Casimir bounds for Cu₁₄ as an open chain of 14

All 14 sites are Cu²⁺ (s = 1/2). H = Σ J Sᵢ·Sⱼ over 13 bonds (model values, cm⁻¹):
J = 40 on 1–2, 2–3, 3–4, 4–5, 5–6, 6–7, 7–8, 8–9, 9–10, 10–11, 11–12, 12–13, 13–14
Bound E₀, the lowest of its 16,384 energies, by splitting H into solvable pieces.

Bounds are rounded outwards (lower ones down, upper ones up). Gaps, the slack and its shares come from the printed numbers.

If H is a sum of pieces, E₀ is at least the sum of their lowest eigenvalues. S(A) sums the spins on the sites A, so S(A)² = Σ s(s+1) + 2Σ Sᵢ·Sⱼ. Two such spins of sizes a and b, coupled to c (written a ⊗ b → c), have S(A)·S(B) = [c(c+1) − a(a+1) − b(b+1)]/2. Images are under (1 14)(2 13)(3 12)(4 11)(5 10)(6 9)(7 8).

Minimizing each bond, E₀ ≥ −13×40×(1/2)×(1/2 + 1) = −390. That would need S₂·S(1,3) = −2×0.75 = −1.5, below its minimum −1.

A star is a site with some of its neighbours. A linear program shares the couplings among stars:
  40 S₂·S(1,3) ≥ −40×(1/2)×(1 + 1) = −40; likewise S₁₃·S(12,14)
  40 S₄·S(3,5) ≥ −40×(1/2)×(1 + 1) = −40; likewise S₁₁·S(10,12)
  40 S₆·S(5,7) ≥ −40×(1/2)×(1 + 1) = −40; likewise S₉·S(8,10)
  40 S₇·S₈ ≥ −40×(1/2)×(1/2 + 1) = −30
So E₀ ≥ −2×40 − 2×40 − 2×40 − 30 = −270.

Any state's mean energy bounds E₀ from above. A collinear state with 2, 4, 6, 8, 10, 12, 14 down satisfies every bond and gives −13×10 = −130. In a coupled state Sᵢ acts as gᵢS(A) (projection theorem), with g = 1 at first. Joining A to B adds the energy K times the product S(A)·S(B), where K = Σ J gᵢgⱼ over the bonds between them:
  Align S(1,3) to 1: g = 1/2.
  Align S(12,14) to 1: g = 1/2.
  S(1,3) with S₂, 1 ⊗ 1/2 → 1/2: product (0.75 − 2 − 0.75)/2 = −1, K = 2×40×(1/2) = 40, energy −40; g scales by (2 − 1)/0.75 = 4/3 and −1/3.
  S(1,2,3) with S₅, 1/2 ⊗ 1/2 → 1: product (2 − 0.75 − 0.75)/2 = 0.25, K = 0, energy 0; g scales by 1/2 and 1/2.
  S(1,2,3,5) with S₄, 1 ⊗ 1/2 → 1/2: product (0.75 − 2 − 0.75)/2 = −1, K = 40×(1/3) + 40×(1/2) = 100/3, energy −100/3; g scales by (2 − 1)/0.75 = 4/3 and −1/3.
  S(12,14) with S₁₃, 1 ⊗ 1/2 → 1/2: product (0.75 − 2 − 0.75)/2 = −1, K = 2×40×(1/2) = 40, energy −40; g scales by (2 − 1)/0.75 = 4/3 and −1/3.
  S(1…5) with S₇, 1/2 ⊗ 1/2 → 1: product (2 − 0.75 − 0.75)/2 = 0.25, K = 0, energy 0; g scales by 1/2 and 1/2.
  S(1…5,7) with S₆, 1 ⊗ 1/2 → 1/2: product (0.75 − 2 − 0.75)/2 = −1, K = 40×(1/3) + 40×(1/2) = 100/3, energy −100/3; g scales by (2 − 1)/0.75 = 4/3 and −1/3.
  S(1…7) with S₉, 1/2 ⊗ 1/2 → 1: product (2 − 0.75 − 0.75)/2 = 0.25, K = 0, energy 0; g scales by 1/2 and 1/2.
  S₁₀ with S(12,13,14), 1/2 ⊗ 1/2 → 1: product (2 − 0.75 − 0.75)/2 = 0.25, K = 0, energy 0; g scales by 1/2 and 1/2.
  S(10,12,13,14) with S₁₁, 1 ⊗ 1/2 → 1/2: product (0.75 − 2 − 0.75)/2 = −1, K = 40×(1/2) + 40×(1/3) = 100/3, energy −100/3; g scales by (2 − 1)/0.75 = 4/3 and −1/3.
  S(1…7,9) with S(10…14), 1 ⊗ 1/2 → 1/2: product (0.75 − 2 − 0.75)/2 = −1, K = 40×(1/2)×(2/3) = 40/3, energy −40/3; g scales by (2 − 1)/0.75 = 4/3 and −1/3.
  S(1…7,9…14) with S₈, 1/2 ⊗ 1/2 → 0: product (0 − 0.75 − 0.75)/2 = −0.75, K = 40×(4/9) + 40×(2/3) = 400/9, energy −100/3.
So E₀ ≤ −2×40 − 4×100/3 − 40/3 = −680/3, with S = 0.

method | certified E₀ | relative gap to −241.068
13 bonds | ≥ −390.00 | 62%
+ 12 stars | ≥ −270.00 | 12%
+ mixtures of S(A)², S(B)², S(A)·S(B) on pairs, ≤ 6 connected sites, stars or bicliques (<0.1 s) | ≥ −270.00 | 12%
SDP, ⟨O†O⟩ ≥ 0 for O linear in the spins (49 moments, <0.1 s) | ≥ −390.01 | 62%
SDP, O quadratic (1582 moments, 3 s) | ≥ −241.140 | 0.030%
collinear | ≤ −130.00 | 46%
coupled | ≤ −226.66 | 6.0%
diagonalization (blocks ≤ 1001, 0.6 s) | −241.069 to −241.068 | 0

Uncertified ⟨Sᵢ·Sⱼ⟩, averaged over images, in the ground state (coupled state in brackets): −0.655 (−0.500) on 1–2, −0.292 (−0.500) on 2–3, −0.571 (−0.333) on 3–4, −0.332 (−0.500) on 4–5, −0.548 (−0.333) on 5–6, −0.344 (−0.500) on 6–7, −0.542 (−0.333) on 7–8. The last split's slack, −241.068 + 270 = 28.932, divides among its pieces by how far their means in that state (from unrounded correlations) exceed their minima:
piece | mean | minimum | share with images
40 S₆·S(5,7) | −35.7 | −40 | 30%
40 S₇·S₈ | −21.7 | −30 | 29%
40 S₄·S(3,5) | −36.1 | −40 | 27%
40 S₂·S(1,3) | −37.9 | −40 | 15%
Rounding makes the shares total 101%.

Diagonalization finds S = 0 for the ground state. It puts other total spins, led by 1, above −231.22, so at least 9.848 cm⁻¹ higher.